Lower bounds from smaller clusters, for charges (−1, −1, +2, +1) of masses (10, 10, 1, 1) in a plane

Four point charges move in a continuous plane, with H = Σ pᵢ²/2mᵢ + Σᵢ<ⱼ qᵢqⱼ/rᵢⱼ and ħ = 1. Particles 1 to 4 have charges −1, −1, +2, +1 and masses 10, 10, 1, 1. E is the bottom of the spectrum, at zero total momentum, with identical particles symmetric in space. Labels such as 13 name groups of particles. Bound E by splitting H.

Bounds are rounded outwards (lower ones down, upper ones up). Gaps, and percentages of them, come from the printed numbers.

If H is split into pieces, E is at least the sum of their ground energies. An attraction −g/r with kinetic energy νk²/2, where the momentum k is conjugate to the separation, has the ground energy −2g²/ν. An isolated pair has ν = 1/mᵢ + 1/mⱼ:
attracting pairs | g | ν | energy alone
13, 23 | 2 | 1.1 | −80/11
14, 24 | 1 | 1.1 | −20/11

Drop the repulsions (12, 34) and divide each particle's kinetic energy equally among its attractions. Rounded down, the pairs get ν₁₃ = ν₁₄ = ν₂₃ = ν₂₄ = 0.55, so E ≥ −2[2 × 4/0.55 + 2 × 1/0.55] ≥ −36.364. Better, particle 1 gives all to 13; 2 gives all to 23; 3 gives 0.5 to 13 and 0.5 to 23; 4 gives 0.5 to 14 and 0.5 to 24. Then ν₁₃ = ν₂₃ = 0.6; ν₁₄ = ν₂₄ = 0.5, and E ≥ −2[2 × 4/0.6 + 2 × 1/0.5] ≥ −34.667.

At zero total momentum p₁ can be eliminated, and any combination Σcₙpₙ with cⱼ − cᵢ = 1 (and c₁ = 0) is conjugate to the separation of i and j. A semidefinite program picks
k₁₃ = 0.34p₂ + p₃ + 0.2p₄, ν₁₃ = 0.761
k₁₄ = 0.14p₂ + 0.08p₃ + p₄, ν₁₄ = 0.602
k₂₃ = −0.34p₂ + 0.66p₃ − 0.14p₄, ν₂₃ = 0.761
k₂₄ = −0.14p₂ − 0.06p₃ + 0.86p₄, ν₂₄ = 0.602
To three decimals, Σνk² is 0.2p₂² + 1.099p₃² + 1.093p₄² + 0.2p₂·p₃ + 0.2p₂·p₄ + 0.198p₃·p₄, and twice the kinetic energy is 0.2p₂² + 1.1p₃² + 1.1p₄² + 0.2p₂·p₃ + 0.2p₂·p₄ + 0.2p₃·p₄. Unrounded, the latter minus the former is positive semidefinite. So E ≥ −2[2 × 4/0.761 + 2 × 1/0.602] ≥ −27.670.

A triple can also keep part of a repulsion. Each takes a positive part of the kinetic form, which fixes its three ν (rounded here, with their shares of the isolated values; the rest of each is spent in triples that lack that pair). Its energy is at least inf (hφ)/φ for its Hamiltonian h and any φ > 0 (Barta). Here log φ is a polynomial of 255 terms in compactified distances, and Bernstein expansions verify the infimum. With optimized shares:
134 (and likewise 234): potential −0.64/r₁₃ − 1/r₁₄ + 1/r₃₄, with ν₁₃ = 0.2727 (25%), ν₁₄ = 0.6467 (59%), ν₃₄ = 0.4927 (25%). Its pair 14 alone would have −3.093, and the triple is above −3.1387.
123: potential −1.36/r₁₃ − 1.36/r₂₃ + 1/r₁₂, with ν₁₃ = 0.7521 (68%), ν₂₃ = 0.7521 (68%), ν₁₂ = 0.0602 (30%). Its pair 13 alone would have −4.918, and the triple is above −7.4131.
No attraction goes to 124. So E ≥ −2 × 3.1387 − 7.4131 ≥ −13.691.

From above, 200 correlated Gaussians give E ≤ −12.342, in ball arithmetic. Relative to that energy:
pieces | E ≥ | gap | seconds
pairs, equal shares | −36.364 | 195% | –
pairs, tuned shares | −34.667 | 181% | –
pairs, mixed momenta | −27.670 | 124% | 0.02
triples | −13.691 | 11% | 79
Thus −13.691 ≤ E ≤ −12.342, from the row for triples. Triples close 91% of the gap that pairs leave.

The rest is uncertified. The triples' own trial energies add up to −13.552, so up to about 10% of their gap comes from bounding them, and the rest from the splitting. With the repulsions dropped, the best triples would give about −25.9. In the Gaussian state the repulsion is 4.63 (12) and 1.34 (34), or 39% of the pairs' gap of 15.328. Each triple's mean in that state exceeds its bound. The last column is the loss, relative to |E|, of the best splitting without that triple and its copies.
triple | mean | excess, over all copies | loss without it
134 (×2) | −2.6028 | 1.0718 | 37%
123 | −7.1366 | 0.2765 | 57%

The relaxations' optimal ⟨1/r⟩, beside the Gaussian state's:
pairs | coupling | pairs' optimum | triples' optimum | Gaussians
12 | +1 | dropped | 3.7 | 4.63
13, 23 | −2 | 10.5 | 6.8 | 7.28
14, 24 | −1 | 6.64 | 3.1 | 0.764
34 | +2 | dropped | 1.3 | 0.671